CH⁶⁺ at a bond length of 0.2: a moment bootstrap for the energy, and which identities to add

An electron moves around two fixed nuclei on the z axis: A, of charge 6, at z = −0.1, and B, of charge 1, at z = 0.1. Its distances are a from A and b from B. E is the ground-state energy. In atomic units, without the constant Coulomb energy between A and B,
  H = −∇²/2 + V, with V = −6/a − 1/b.
A large variational calculation gives E ≈ −22.1655 (computed), and the continuum starts at 0. The task is to prove a lower bound without a basis set.

The configurations are |a − b| ≤ 0.2 ≤ a + b. Let c = (a² + b² − 0.04)/(2ab), the cosine of the angle between the directions to A and B. The lowest state is unique and has no nodes, so it is a function of a and b. With Δ = ∇²,
  |∇a|² = 1, |∇b|² = 1, ∇a·∇b = c, Δa = 2/a, Δb = 2/b.

Let ψ be the lowest state, ⟨X⟩ the mean of X with weight |ψ|², and g = ∇ ln ψ. For any function f, ⟨f(H − E)⟩ = 0, which after integrating by parts reads
  ⟨f|g|²/2 + f(V − E) − Δf/4⟩ = 0.
For any vector field Y, integrating by parts gives
  ⟨Y·g + div Y/2⟩ = 0,
where div(h∇v) = ∇h·∇v + hΔv. Here Y and ∇f must stay bounded near the charges, have no jumps, and grow at most like a power, so that no boundary term is left. The bootstrap keeps a few of these identities, forgets that they come from a wave function, and allows any probability distribution of the configuration and of g that satisfies them. The bound is the lowest energy of any allowed distribution. An identity that this distribution already satisfies can't improve it alone. One that it violates may not either, if other distributions tie with it. To prove a bound, add the identities with multipliers, so that f and Y become sums. Completing the square in g gives
  ⟨f(V − E) − Δf/4 + div Y/2 − |Y|²/(2f)⟩ ≤ 0, provided that f ≥ 0.
So if the function in these brackets is nowhere negative with E₀ in place of E, then (E − E₀)⟨f⟩ ≥ 0, and E ≥ E₀. “Proved” means that this was verified rigorously for all configurations by Bernstein subdivision. Proved bounds are rounded down, and the gaps and their percentages come from the bounds and E as printed. Limits are for ε → 0⁺, and a vanishing probability can still add to a mean that is large there. The distributions are rounded, so they meet even the kept identities only to within about 3% of their terms.

Each round scans a list of 29 simple identities for single additions, taking each f with its matching Y. It also looks for groups, by adding all the identities up to some degree and, if they gain, dropping the least useful in turn. It sets aside additions that gain too little, are numerically doubtful, or would bring more than 6 new identities or 17 in all. Of the rest it keeps the one with the largest estimate of ln(old gap/new gap)/(n + 1), even if another has a better bound. Here n is the number of identities added, and the gap is to the computed E. Any other additions shown are picked afterwards, and only if their bounds are worse and don't nearly tie. The tests on the distributions also come afterwards, and play no part in the choice.

Start with (1), (2) and (3):
  (1) f = 1: ⟨|g|²⟩/2 − 6⟨1/a⟩ − ⟨1/b⟩ − E = 0.
  (2) Y = ∇a: ⟨∇a·g⟩ + ⟨1/a⟩ = 0.
  (3) Y = ∇b: ⟨∇b·g⟩ + ⟨1/b⟩ = 0.
With f = 1 and Y = 6∇a + ∇b, E ≥ −24.5 is proved, which leaves a gap of 2.3 to the computed E.
The allowed distribution with the lowest energy is about this one (computed), which no wave function has:
  probability 1 at a = 0.5, b = 0.7 (on the axis, on the side of A), with g = −6∇a − ∇b
  probability 5.6ε at a = 0.2 + ε, b = ε (at B), with g = −6∇a − ∇b
  probability 5ε at a = ε, b = 0.2 + ε (at A), with g = −6∇a − ∇b

Round 1. Some of the candidate identities, tested on this distribution with E = −24.5:
  (4) f = b: ⟨b|g|²⟩/2 − ⟨1/b⟩/2 − 1 − 6⟨b/a⟩ − E⟨b⟩ = 0.
    Here the left side is 17.2 − 3.5 − 1.0 − 14.4 + 17.2 ≈ 15.5.
  (5) Y = b∇a: ⟨b∇a·g⟩ + ⟨b/a⟩ + ⟨c⟩/2 = 0.
    Here the left side is −4.90 + 2.40 + 0.50 ≈ −2.00.
  (6) Y = b∇b: ⟨b∇b·g⟩ + 3/2 = 0.
    Here the left side is −4.90 + 1.50 ≈ −3.40.
  (7) Y = a∇a: ⟨a∇a·g⟩ + 3/2 = 0.
    Here the left side is −3.50 + 1.50 ≈ −2.00.
  (8) f = a: ⟨a|g|²⟩/2 − ⟨1/a⟩/2 − 6 − ⟨a/b⟩ − E⟨a⟩ = 0.
    Here the left side is 12.3 − 3.5 − 6.0 − 1.8 + 12.3 ≈ 13.3.
  (9) Y = a∇b: ⟨a∇b·g⟩ + ⟨a/b⟩ + ⟨c⟩/2 = 0.
    Here the left side is −3.50 + 1.83 + 0.50 ≈ −1.17.
Adding identities to those kept so far would give (computed):
  (4), (5), (6) and (7): E ≥ −22.54
  (7), (8) and (9): E ≥ −23.64
Keep (4), (5), (6) and (7). Leaving one of them out would give, for example (computed):
  (4), (5) and (6) alone: E ≥ −23.69
  (4), (5) and (7) alone: E ≥ −22.80
With f = 1 + 0.91b and Y = (5.3 − 1.3a + 9b)∇a + (1.59 − 1.6b)∇b, E ≥ −22.56 is proved, which leaves a gap of 0.39.
The allowed distribution with the lowest energy is about this one (computed), which no wave function has:
  probability 0.856 at a = 0.151, b = 0.258 (on the side of A), with g = −6.01∇a − 0.95∇b
  probability 0.14 at a = 0.29, b = 0.09 (on the axis, on the side of B), with g = −5.3∇a − 1.3∇b
  probability 0.004 at a = 0.01, b = 0.19 (between A and B, on the side of A), with g = −5.97∇a − 1.1∇b
  probability 0.058ε at a = 1/ε, b = 1/ε + 0.2 (far away, on the axis, on the side of A), with g = −8.46∇a + 1.8∇b

Round 2. Some of the candidate identities, tested on this distribution with E = −22.56:
  (8) as above.
    Here the left side is 5.03 − 3.28 − 6.00 − 0.95 + 5.14 ≈ −0.06.
  (9) as above.
    Here the left side is −1.27 + 0.95 + 0.34 ≈ 0.02.
  (10) Y = b²∇a: ⟨b²∇a·g⟩ + ⟨b²/a⟩ + ⟨bc⟩ = 0.
    Here the left side tends to −∞.
  (11) Y = b²∇b: ⟨b²∇b·g⟩ + 2⟨b⟩ = 0.
    Here the left side tends to −∞.
  (12) Y = ab∇a: ⟨ab∇a·g⟩ + 3⟨b⟩/2 + ⟨ac⟩/2 = 0.
    Here the left side tends to −∞.
  (13) f = a²: ⟨a²|g|²⟩/2 − 3/2 − ⟨a²/b⟩ − 6⟨a⟩ − E⟨a²⟩ = 0.
    Here the left side tends to +∞.
Adding identities to those kept so far would give (computed):
  (8) and (9): E ≥ −22.49
  (9), (10), (11), (12) and (13): E ≥ −22.25
  (9): E ≥ −22.54
Keep (9), (10), (11), (12) and (13). Leaving one of them out would give, for example (computed):
  (9), (10), (11) and (13) alone: E ≥ −22.37
  (9), (10), (12) and (13) alone: E ≥ −22.32
With f = 1 − 0.04b + 0.35a² and Y = (5.5123 − 1.02a + 3.5b + 5ab − 6.4b²)∇a + (0.827 + 1.2a − 2.63b + 2.7b²)∇b, E ≥ −22.249 is proved, which leaves a gap of 0.084.
The allowed distribution with the lowest energy is about this one (computed), which no wave function has:
  probability 0.414 at a = 0.121, b = 0.185 (on the side of A), with g = −5.94∇a − 0.58∇b
  probability 0.29 at a = 0.42, b = 0.44 (on the side of A), with g = −6.04∇a − 0.67∇b
  probability 0.15 at a = 0.235, b = 0.435 (on the axis, on the side of A), with g = −6.08∇a − 0.47∇b
  probability 0.073 at a = 0.054, b = 0.254 (on the axis, on the side of A), with g = −6.06∇a − 0.4∇b
  probability 0.073 at a = 0.28, b = 0.08 (on the axis, on the side of B), with g = −5.45∇a − 0.95∇b

Round 3. Some of the candidate identities, tested on this distribution with E = −22.249:
  (14) Y = a²∇a: ⟨a²∇a·g⟩ + 2⟨a⟩ = 0.
    Here the left side is −0.469 + 0.463 ≈ −0.006.
  (15) Y = ab∇b: ⟨ab∇b·g⟩ + 3⟨a⟩/2 + ⟨bc⟩/2 = 0.
    Here the left side is −0.459 + 0.347 + 0.109 ≈ −0.003.
  (8) as above.
    Here the left side is 4.87 − 3.18 − 6.00 − 0.90 + 5.15 ≈ −0.06.
  (16) f = ab: ⟨ab|g|²⟩/2 − ⟨a/b⟩/2 − ⟨b/a⟩/2 − ⟨a⟩ − 6⟨b⟩ − ⟨c⟩/2 − E⟨ab⟩ = 0.
    Here the left side is 1.74 − 0.45 − 0.79 − 0.23 − 1.76 − 0.32 + 1.80 ≈ −0.01.
Adding identities to those kept so far would give (computed):
  (15): E ≥ −22.239
  (8): E ≥ −22.237
  (15) and (16): E ≥ −22.238
  (14) and (16): E ≥ −22.221
Keep (14) and (16). Leaving one of them out would give, for example (computed):
  (14) alone: E ≥ −22.237
  (16) alone: E ≥ −22.243
With f = 1 − 0.076b − 1.3a² + 1.4ab and Y = (5.69953 − 2.32a + 2.5b − 10a² + 11.4ab − 3.5b²)∇a + (0.6312 + 2.2a − 1.84b + 1.7b²)∇b, E ≥ −22.224 is proved, which leaves a gap of 0.059.
The allowed distribution with the lowest energy is left out, because once rounded it would make an addition that gains look useless.

Round 4. Some of the candidate identities:
  (17) f = b²: ⟨b²|g|²⟩/2 − 3/2 − 6⟨b²/a⟩ − ⟨b⟩ − E⟨b²⟩ = 0.
  (18) Y = a²∇b: ⟨a²∇b·g⟩ + ⟨a²/b⟩ + ⟨ac⟩ = 0.
Adding identities to those kept so far would give (computed):
  (18): E ≥ −22.221
  (15), (17) and (18): E ≥ −22.209
  (15): E ≥ −22.217
  (8): no gain (meaning under about 1% of what is left to gain)
  (17): E ≥ −22.217
Keep (15), (17) and (18). Leaving one of them out would give, for example (computed):
  (15) and (17) alone: E ≥ −22.212
  (17) and (18) alone: E ≥ −22.214
With f = 1 − 0.027b − 1.07a² + 1.9ab − 0.7b² and Y = (5.7463 − 2.35a + 2.4b − 8a² + 14.4ab − 5.6b²)∇a + (0.575 + 2.67a − 1.8b + 0.9a² − 3ab + b²)∇b, E ≥ −22.211 is proved, which leaves a gap of 0.046.

With 17 identities, the gap is 1.9% of the first one, and 0.21% of the binding energy.